Replacing the long-range repulsion in a 12-dot piece of the triangular lattice by a short-range lower bound

The dots, with one orbital each, lie on a triangular grid:

                 1   2
   3   4   5   6   7
 8   9      10  11  12

The 19 nearest-neighbour bonds are 1–2, 3–4–5–6–7, 8–9, 10–11–12, 1–6, 1–7, 2–7, 3–8, 3–9, 4–9, 5–10, 6–10, 6–11, 7–11 and 7–12. The Hamiltonian is H = −t Σ hᵢⱼ + U Σ nᵢ↑nᵢ↓ + Σ Vᵢⱼnᵢnⱼ, where hᵢⱼ = Σσ (c†ᵢσ cⱼσ + h.c.) hops along a bond. Here t = 1 and U = 20, so energies are in units of t. The last sum has each pair of dots once. At r spacings apart, Vᵢⱼ is 4/r rounded to 0.01.

E₀ is the lowest energy of this finite extended Hubbard model with four electrons. How much of the repulsion can a short-range model keep, while staying below it as an operator?

Bounds are rounded outwards (lower ones down, upper ones up), and the uniform repulsion W is rounded down. Errors come from the printed numbers.

Up to one-body terms the repulsion is ½Σᵢⱼ Vᵢⱼnᵢnⱼ, with Vᵢᵢ = U. Some of its rows are:
dot 1: 20.00, 4.00, 1.11, 1.51, 2.31, 4.00, 4.00, 0.92, 1.15, 2.00, 2.31, 2.00
dot 2: 4.00, 20.00, 0.87, 1.11, 1.51, 2.31, 4.00, 0.76, 0.92, 1.51, 2.00, 2.31
dot 3: 1.11, 0.87, 20.00, 4.00, 2.00, 1.33, 1.00, 4.00, 4.00, 1.51, 1.11, 0.87
dot 4: 1.51, 1.11, 4.00, 20.00, 4.00, 2.00, 1.33, 2.31, 4.00, 2.31, 1.51, 1.11
dot 5: 2.31, 1.51, 2.00, 4.00, 20.00, 4.00, 2.00, 1.51, 2.31, 4.00, 2.31, 1.51
dot 6: 4.00, 2.31, 1.33, 2.00, 4.00, 20.00, 4.00, 1.11, 1.51, 4.00, 4.00, 2.31

Put xᵢ = nᵢ − ρᵢ, with ρ = (0.3, 0.38, 0.39, 0.43, 0.2, 0.24, 0.32, 0.59, 0.35, 0.16, 0.33, 0.31) rounded from the density of H's numerical ground state, so that Σxᵢ = 0; all eigenvalues below are on such neutral vectors. If V − W is positive semidefinite on them, dropping ½x·(V − W)x can only lower the energy. This is Onsager's argument, and it leaves the repulsion W and a one-body potential. The simpler model's ground state, tried in the full H, also gives an upper bound. A uniform on-site W can be as large as V's least eigenvalue, 14.436, whose charge pattern is (0.19, −0.13, 0.20, −0.42, 0.50, −0.51, 0.18, −0.15, 0.16, −0.15, 0.30, −0.18). With W = 14.43, the dropped term's mean in H's numerical ground state is spread over V's eigenvectors as follows.

eigenvalue v | ⟨x²⟩ along it | ½(v − 14.43)⟨x²⟩
14.436 | 0.2943 | 0.001
14.770 | 0.2815 | 0.048
15.016 | 0.3495 | 0.102
15.373 | 0.2836 | 0.134
15.954 | 0.2732 | 0.208
16.072 | 0.2859 | 0.235
16.512 | 0.2629 | 0.274
17.703 | 0.2264 | 0.371
19.823 | 0.1558 | 0.420
21.386 | 0.1254 | 0.436
28.068 | 0.0394 | 0.269

A small semidefinite program then chooses, for each of three ranges, a W that is positive semidefinite on neutral vectors and makes that mean nearly least, and V − W ⪰ 0 is checked exactly after rounding. The longest-ranged W is not shown. The table has each entry where some W isn't 0.

dot or pair | V | W on-site | W up to one bond
1 | 20.00 | 15.75 | 17.58
2 | 20.00 | 15.27 | 17.53
3 | 20.00 | 15.88 | 18.00
4 | 20.00 | 13.37 | 16.25
5 | 20.00 | 14.12 | 16.49
6 | 20.00 | 13.29 | 16.92
7 | 20.00 | 14.92 | 17.26
8 | 20.00 | 14.69 | 18.38
9 | 20.00 | 15.84 | 17.06
10 | 20.00 | 14.68 | 16.83
11 | 20.00 | 14.64 | 17.33
12 | 20.00 | 15.65 | 17.48
1–2 | 4.00 | 0 | 1.91
1–6 | 4.00 | 0 | 1.40
1–7 | 4.00 | 0 | 1.68
2–7 | 4.00 | 0 | 1.61
3–4 | 4.00 | 0 | 1.33
3–8 | 4.00 | 0 | 2.30
3–9 | 4.00 | 0 | 1.66
4–5 | 4.00 | 0 | 1.08
4–9 | 4.00 | 0 | 0.80
5–6 | 4.00 | 0 | 1.25
5–10 | 4.00 | 0 | 1.26
6–7 | 4.00 | 0 | 1.34
6–10 | 4.00 | 0 | 1.41
6–11 | 4.00 | 0 | 1.40
7–11 | 4.00 | 0 | 1.46
7–12 | 4.00 | 0 | 1.44
8–9 | 4.00 | 0 | 1.89
10–11 | 4.00 | 0 | 1.41
11–12 | 4.00 | 0 | 1.74

Each interacting model's energy is certified by Cholesky factorization in every spin sector, in about 1.9 s. The best determinant found, with Sᶻ = 1, gives 2.184, which is 0.965 above the last row's upper bound. Errors are measured from that bound, as shares of this correlation energy.

W | largest eigenvalue of V − W | dropped term's mean in H's state | Σ⟨nᵢ↑nᵢ↓⟩ in the simpler model | E₀ ≥ | E₀ ≤ | lower bound's error
none (Hartree) | 28.07 | 21.096 | 0.64 | −26.683 | 17.556 | 2891%
uniform on-site | 13.64 | 2.498 | 0.02 | −1.720 | 1.907 | 305%
on-site | 13.07 | 1.916 | 0.03 | −1.143 | 1.923 | 245%
up to one bond | 6.36 | 0.467 | 0.02 | 0.671 | 1.341 | 57%
up to two bonds | 1.05 | 0.145 | 0.02 | 1.071 | 1.222 | 15%
all of V | 0.00 | 0.000 | 0.02 | 1.218 | 1.219 | –

Cutting V off in the fluctuations x, while keeping the one-body potential, isn't safe. Taking U alone or U and the bonds' Vᵢⱼ as W leaves least eigenvalues of −5.56 and −5.92 in V − W, and gives energies of about 5.669 and 1.433, both above E₀.